An acceptor in a spherical valence band under uniaxial strain

The Luttinger parameters are γ₁ = 1 and γ₂ = γ₃ = 0.1. With spin-3/2 matrices J, in effective atomic units, H = 0.625p² − 0.1(p·J)² + 0.25J_z² − 1/r. Enclose E, the lowest level with F_z = L_z + J_z = 1/2 and even parity, in the 3D continuum.

Bounds are rounded outwards (lower ones down, upper ones up), and each ε up to which W ≥ 0 is proved is rounded down. Gaps and percentages come from the printed numbers.

The bands' inverse masses are 0.8 and 1.2. At p = 0 the states J_z = 3/2, 1/2, −1/2, −3/2 have energies 0.5625, 0.0625, 0.0625 and 0.5625, so the lowest edge is E₀ = 0.0625. The kinetic energy is ½p·Gp for a 12×12 matrix G, whose symmetric choice has eigenvalues 0.6 (×4), 1.1 (×6) and 1.5 (×2). The momenta commute, so 0.2iε_abc J_c can be added to G_ab for free, which makes them 0.8 (×10) and 2 (×2).

The kinetic energy is at least 0.4p², and the sector's lowest Coulomb level has n = 1, so E ≥ −1/(2·0.8·1²) + 0.0625 ≥ −0.5625. From above, the trial function e^(−λr) with nℓ, m, spin = 1s, 0, 1/2 has ⟨H⟩ = 0.5λ² − λ + 0.0625, and λ = 1 gives E ≤ −0.4375.

To prove E ≥ ε, show that H − ε has no negative eigenvalue. For a share t of the kinetic energy, write H − ε = [t(p² + λ²)/2 − 1/r] + W. The bracket is diagonal in the Sturmians, which are Coulomb functions with the common exponent λ and ⟨1/r⟩ = 1. Its entries are tλn − 1, with n = radial nodes + ℓ + 1, so only the first few are negative. W is a sum of squares ‖Xψ‖². Projecting each Xψ on a few Sturmians can only lower it, and leaves a finite matrix (Bazley–Fox).

Take t = 0.79, λ = 1.2 and ε = −0.5064, so that W = ½p·(G − 0.79)p + diag(0.5001, 0.0001, 0.0001, 0.5001). Drop the last term, which is positive. Let c₁ to c₇ be ψ's coefficients on (nℓ, m, spin) = (1s, 0, 1/2), (2s, 0, 1/2), (3s, 0, 1/2), (3d, 2, −3/2), (3d, 1, −1/2), (3d, 0, 1/2), (3d, −1, 3/2). The bracket is nonnegative on all others, and on these it gives
  −0.052c₁² + 0.896c₂² + 1.844c₃² + 1.844c₄² + 1.844c₅² + 1.844c₆² + 1.844c₇².
Projected on n ≤ 2, the term in p·(G − t)p adds
  0.09450(c₁ − (√3/3)c₃ + (40√3/63)c₄ − (20√6/63)c₆ + (40√3/63)c₇)²
  + 0.2517(c₄ − 0.8257c₅ + 0.6581c₆ − 0.4540c₇)²
  + 0.01438(c₅ − 0.7078c₆ + 0.6646c₇)²
  + 0.01262(c₆ − 0.5477c₇)²
  + 0.009688(c₇)².
The sum has the diagonal 0.0425, 0.896, 1.88, 2.21, 2.03, 2.03, 2.03. Eliminating c₇ down to c₁ gives the pivots 2.03, 2.02, 2.02, 2.19, 1.87, 0.896, 0.029. With no negative pivots, E ≥ −0.5064.

Now every square is projected on n ≤ N + 1 and ℓ ≤ max ℓ + 1. The upper bound is Rayleigh–Ritz's on n ≤ N, with its own λ, and both are checked in interval arithmetic.
N | max ℓ | functions | λ | t | lower | upper | gap/binding | seconds, given λ
1 | 0 | 1 | 1.1 | 0.79 | −0.482 | −0.437 | 0.087 | 0.04
2 | 1 | 2 | 1.1 | 0.79 | −0.463 | −0.437 | 0.051 | 0.04
3 | 2 | 7 | 1.1 | 0.79 | −0.4568 | −0.4503 | 0.013 | 0.04
5 | 4 | 21 | 1.1 | 0.79 | −0.4536 | −0.45157 | 0.0039 | 0.05
7 | 5 | 39 | 1.1 | 0.79 | −0.45265 | −0.451807 | 0.0016 | 0.05
10 | 6 | 82 | 1.1 | 0.79 | −0.45219 | −0.451841 | 6.8e-4 | 0.08
14 | 7 | 134 | 1.1 | 0.79 | −0.45200 | −0.451851 | 2.9e-4 | 0.09
20 | 8 | 260 | 1.1 | 0.79 | −0.451907 | −0.451852 | 1.1e-4 | 0.2
28 | 10 | 468 | 1.1 | 0.79 | −0.451875 | −0.451853 | 4.3e-5 | 0.5
34 | 12 | 682 | 1.1 | 0.79 | −0.451866 | −0.451853 | 2.5e-5 | 1
The binding energy obeys 0.514353 ≤ E₀ − E ≤ 0.514366, and relative gaps use its lower end. The earlier lower bounds fall short of the best upper one by 22% (heaviest mass) and 11% (the worked projection).

Keeping only the lowest angular momenta, at N = 20 and the same λ, with t searched afresh:
max ℓ | its weight in ψ at N = 34 (uncertified) | lower | upper
0 | 0.9909 | −0.4572 | −0.437
2 | 0.0090 | −0.451909 | −0.451849
4 | 2.4e-6 | −0.451907 | −0.451852
6 | 5.8e-10 | −0.451907 | −0.451852

At N = 20 and λ = 1.1, a small t leaves more Sturmians with tλn < 1, and a large t makes W ≥ 0 fail sooner:
t | 1/(tλ) | W ≥ 0 is proved up to ε = | lower
0.08 | 11.4 | 0.0141 | −0.463
0.2 | 4.55 | −0.0585 | −0.4532
0.4 | 2.27 | −0.1795 | −0.45225
0.79 | 1.15 | −0.4155 | −0.451907

The best Ritz function's moments (uncertified), with the first trial's in brackets, are ⟨1/r⟩ ≈ 1.03 (1.00), ⟨r⟩ ≈ 1.46 (1.50), ⟨p²⟩ ≈ 1.09 (1.00), ⟨J_z⟩ ≈ 0.497 (0.500) and ⟨J_z²⟩ ≈ 0.261 (0.250).

Other levels, bounded the same way:
sector | level | lower | upper | level − E ≥ | ≤
F_z = 3/2, even | 1 | −0.00164 | −0.00155 | 0.45021 | 0.45032
F_z = 3/2, odd | 1 | −0.07016 | −0.07014 | 0.38169 | 0.38173
F_z = 1/2, odd | 1 | −0.07037 | −0.07035 | 0.38148 | 0.38152

The sector's lowest level of H + gJ_z² is concave in g, and its slope is the mean ⟨J_z²⟩. So the chords between lower bounds at ±g and E ≤ −0.451853 enclose that mean.
g | lower at g | lower at −g | mean ≥ | ≤
0.07 | −0.433632 | −0.470249 | 0.2603 | 0.2628
0.007 | −0.450037 | −0.453697 | 0.2594 | 0.2635
0.0008 | −0.451656 | −0.452075 | 0.246 | 0.278